10 + 7 + 2 unequal charges on the sphere S² with the long-range repulsion −r

19 classical particles lie on the unit sphere in ℝ³: 10 of kind A with charge q = 1, 7 of kind B with charge q = 3 and 2 of kind C with charge q = 4. A pair at chord distance r has the energy qq′ times −r. Enclose the lowest total energy E₀.

Bounds are rounded outwards (lower ones down, upper ones up). Unless stated otherwise, gaps come from the printed bounds.

With t = x·y = 1 − r²/2, two unit charges have f(t) = −(2 − 2t)^(1/2). The zonal polynomials of S² are P₁ = t, P₂ = (3t² − 1)/2, P₃ = (5t³ − 3t)/2, P₄ = (35t⁴ − 30t² + 3)/8, … By the addition theorem, Σ_ij z_i z_j P_k(t_ij) ≥ 0 for any weights z.

First take z = q. Then any h = Σ c_k P_k ≤ f with c₁, c₂, … ≥ 0 gives E₀ ≥ [1521c₀ − 105h(1)]/2, as Σq = 39 and Σq² = 105. That is the Delsarte–Yudin problem for M = 507/35 ≈ 14.486 equal particles. If their low multipoles vanished, a particle's partners would have Σ t^j = M⟨t^j⟩ − 1, with the uniform average ⟨t^j⟩, that is −1, 3.8286, −1, 1.8971, −1, 1.0694, … The best h of degree m touches f at the nodes t of their Gauss or Radau rule, with weights w, and proves 52.5 Σ w f. The table uses the unrounded t and w.
m | t (w) | f(t) | lower bound
1 | −0.074 (13.49) | −1.466 | −1037.8
2 | −1 (3.31), 0.227 (10.18) | −2.000, −1.244 | −1011.84
3 | −0.623 (6.47), 0.433 (7.01) | −1.802, −1.065 | −1004.48
4 | −1 (1.36), −0.392 (6.45), 0.510 (5.68) | −2.000, −1.669, −0.9903 | −1003.03
5 | −0.845 (2.85), −0.240 (5.55), 0.538 (5.09) | −1.921, −1.575, −0.9608 | −1002.735

A single h touches f at the same t for all pairs, whatever their charges. Instead give pairs of the kinds a and b their own h_ab = c_ab + Σ G_k[a, b] P_k ≤ f. If the matrices G_k are positive semidefinite, each multipole term T_k = ½ Σ_ij q_i q_j G_k[a_i, a_j] P_k(t_ij) is nonnegative, and E is a constant plus Σ_pairs qq′(f − h_ab) + Σ T_k. A certificate of degree 3, checked in interval arithmetic, is
h_AA = −1.3479 + 0.7785 P₁ + 0.1539 P₂ + 0.055 P₃
h_AB = −1.34829 + 0.7689 P₁ + 0.1439 P₂ + 0.0417 P₃
h_AC = −1.34929 + 0.7633 P₁ + 0.1379 P₂ + 0.0358 P₃
h_BB = −1.35017 + 0.7595 P₁ + 0.1347 P₂ + 0.032 P₃
h_BC = −1.35182 + 0.7539 P₁ + 0.129 P₂ + 0.0276 P₃
h_CC = −1.35363 + 0.7485 P₁ + 0.1236 P₂ + 0.0239 P₃
The G_k pass an exact positivity test, with determinants 6.4×10⁻⁹, 2.9×10⁻¹⁰, 1.1×10⁻⁹. The constant is qq′c_ab for each pair, less ½q² Σ_k G_k[a, a] for each particle:
E₀ ≥ 45 × (−1.3479) + 210 × (−1.34829) + 80 × (−1.34929) + 189 × (−1.35017) + 168 × (−1.35182) + 16 × (−1.35363) − 5 × 0.9874 − 31.5 × 0.9262 − 16 × 0.896 = −1004.13387.

Semidefinite programs give the best certificates. The middle columns are the dual optimum's nearest shell with at least 0.05 partners, as t (partners), and are uncertified.
degree | A around A | A around B | A around C | B around B | B around C | C around C | lower bound | seconds
1 | 0.021 (9) | −0.034 (10) | −0.065 (10) | −0.092 (6) | −0.126 (7) | −0.16 (1) | −1037.5 | 0.1
2 | 0.362 (7.43) | 0.283 (7.6) | 0.237 (6.43) | 0.197 (4.49) | 0.148 (5.44) | 0.097 (1) | −1011.58 | 0.2
3 | 0.608 (5.95) | 0.502 (5.05) | 0.433 (3.29) | 0.391 (2.83) | 0.32 (5.02) | 0.25 (0.22) | −1004.12 | 0.2
5 | 0.794 (3.99) | 0.623 (2.75) | 0.5 (3.8) | 0.472 (2.97) | 0.368 (3.04) | 0.274 (1) | −1002.147 | 0.3
7 | 0.822 (3.57) | 0.637 (2.82) | 0.578 (0.9) | 0.46 (2.62) | 0.394 (3.8) | 0.32 (1) | −1002.0031 | 0.5
12 | 0.831 (3.83) | 0.656 (2.02) | −0.247 (2.51) | 0.483 (2.5) | 0.399 (4.23) | 0.322 (1) | −1001.9525 | 1.2
20 | 0.832 (3.77) | 0.656 (2) | −0.222 (1.81) | 0.483 (2.5) | 0.399 (4.24) | 0.322 (1) | −1001.9515 | 2.0

The best of 800 numerical descents (point group C1) has its nearest pairs in these ranges (up to four in a row).
pairs | t (partners) | energy of all such pairs
A around A | 0.87 to 0.59 (4.4), 0.52 to 0.43 (2), 0.37 to 0.34 (0.6), 0.27 to 0.25 (0.4) | −41.3808
A around B | 0.7 to 0.56 (1.71), 0.46 (0.14), 0.37 to 0.13 (1.86), −0.03 to −0.36 (2.86) | −307.3965
A around C | 0.59 to 0.57 (1), 0.13 to 0.08 (1), −0.04 (0.5), −0.13 (0.5) | −129.8576
B around B | 0.51 to 0.43 (2.86), −0.31 to −0.57 (2.57), −0.98 to −1 (0.57) | −265.3013
B around C | 0.44 to 0.38 (3.5), −0.39 to −0.45 (1.5), −0.52 to −0.58 (1.5), −0.99 (0.5) | −239.4036
C around C | 0.33 (1) | −18.5713
So −1001.9515 ≤ E₀ ≤ −1001.9111. Relative to the correlation energy (the 57.91 saved over random positions), the gap is 1.4% with a single h of degree 5, and with matrices 61% at degree 1, 17% at 2, 3.8% at 3, 0.41% at 5, 0.16% at 7, 0.071% at 12 and 0.070% at 20.

From unrounded values, the last gap comes from f − h on AB pairs (20%), T₃ (13%), f − h on AC pairs (9%), f − h on AA pairs (9%) and other terms, each no larger (49% in all). In the degree-20 certificate, the top eigenvectors of G₁, G₂, …, times the charges, weight a C 3.91, 3.46, 2.63, 1.51, 0.25 times as much as an A, against the charge ratio 4.